16 pairs in 24 levels of a triaxial oscillator, with a repulsion that is offset near the Fermi level

A grain has 24 twofold levels at ε₁, …, ε₂₄ = 0, 1.5, 3, 5.2, 6.7, 7.4, 8.9, 10.4, 10.4, 11.9, 12.6, 14.1, 14.8, 15.6, 16.3, 17.8, 17.8, 19.3, 19.3, 20, 20.8, 21.5, 22.3, 23. With b_i† creating a pair in level i and n_i = b_i†b_i = 0 or 1, H = Σ 2ε_i n_i − Σ G_ij b_i†b_j, where G_ij = 0.3 if both i and j lie in 15…18, and −0.3 otherwise. Bound the lowest energy E of 32 electrons that are all paired (735,471 states).

Bounds are rounded outwards (lower ones down, upper ones up). Gaps come from the printed numbers.

The best single filling of 16 levels gives E ≤ 313.2 + 3.6 = 316.8. ⟨H⟩ is linear in the positive matrix P_ij = ⟨b_i†b_j⟩ of trace 16, and a single pair's energies are ≥ 0.21, 3.22, 6.24, 10.62, 13.60, …, so E ≥ 16·0.21 = 3.36. Yang's cap of 16·9/24 = 6 on P's eigenvalues gives E ≥ 6·0.21 + 6·3.22 + 4·6.24 ≥ 45.54.

Projected BCS gives E ≤ 316.024, a gain of 0.776 on the single filling, and gaps are shares of that. Minimizing ⟨H⟩ under more and more conditions that every state obeys (⪰ 0 marks a Gram matrix) gives lower bounds:
(1) P ⪰ 0, ⟨n_i⟩ ≤ 1 and Σ⟨n_i⟩ = 16 (300 moments, 0.1 s): E ≥ 309.259, gap 872%. This optimum has |P(15,16)| = 0.68, above √((1 − ⟨n₁₅⟩)(1 − ⟨n₁₆⟩)) = √((1 − 1.00)(1 − 0.46)), which (2) forbids.
(2) Holes, ⟨b_i b_j†⟩ ⪰ 0 (300 moments, 0.1 s): E ≥ 315.573, gap 58%.
(3) Positive density matrices for all 276 sets of two levels (576 moments, 0.9 s): E ≥ 315.573, no gain to these digits.
(4) ⟨n_i n_j⟩ ⪰ 0 and Σ_j ⟨n_i n_j⟩ = 16⟨n_i⟩ (576 moments, 1 s): E ≥ 315.611, gap 53%. This optimum violates (5), with the eigenvalue −0.030 at k = 16.
(5) The 48 matrices ⟨m b_i†b_j + (1 − m) b_j b_i†⟩ ⪰ 0, with m = n_k or 1 − n_k and i, j ≠ k (576 moments, 2 s): E ≥ 315.626, gap 51%.
At (5), dropping (2) gives 315.609, (3) gives 315.578 and (4) gives 315.626.

Some of the moments at some of these optima (uncertified), beside the trial states':
optimum | (1) | (2) | (4) | (5) | projected BCS
⟨n₁⟩ | 1.00 | 1.00 | 1.00 | 1.00 | 1.00
⟨n₁₃⟩ | 1.00 | 0.99 | 0.99 | 0.99 | 1.00
⟨n₁₄⟩ | 1.00 | 0.99 | 0.99 | 0.99 | 0.99
⟨n₁₅⟩ | 1.00 | 0.94 | 0.95 | 0.95 | 0.96
⟨n₁₆⟩ | 0.46 | 0.50 | 0.50 | 0.50 | 0.50
⟨n₁₇⟩ | 0.46 | 0.50 | 0.50 | 0.50 | 0.50
⟨n₁₈⟩ | 0.09 | 0.06 | 0.05 | 0.05 | 0.05
⟨n₁₉⟩ | 0.00 | 0.01 | 0.01 | 0.01 | 0.01
⟨n₂₀⟩ | 0.00 | 0.01 | 0.01 | 0.01 | 0.003
⟨n₂₄⟩ | 0.00 | 0.003 | 0.003 | 0.003 | 0.0007
P(16,1) | −0.11 | −0.01 | −0.01 | −0.01 | −0.01
P(16,15) | 0.68 | 0.17 | 0.13 | 0.14 | 0.14
P(16,17) | 0.46 | 0.50 | 0.48 | 0.46 | 0.45
P(16,18) | 0.20 | 0.16 | 0.13 | 0.14 | 0.14
P(16,24) | 0.00 | −0.02 | −0.02 | −0.02 | −0.02
P's top eigenvalue | 2.51 | 1.34 | 1.27 | 1.26 | 1.25

So E is 315.626 to 316.024, with the lower bound from step (5), whose own certificate isn't printed. Other sectors are bounded by separate runs of step (5) and of the trial states. With levels 16 and 17 blocked by single electrons (energy 17.8 + 17.8) and 15 pairs in the rest, the total is 316.692 to 316.743. Breaking that pair changes the energy by 0.668 to 1.117, against 0 without interaction. With levels 15 and 17 blocked by single electrons (energy 16.3 + 17.8) and 15 pairs in the rest, the total is 318.149 to 318.236. Breaking that pair changes the energy by 2.125 to 2.610, against 1.5 without interaction.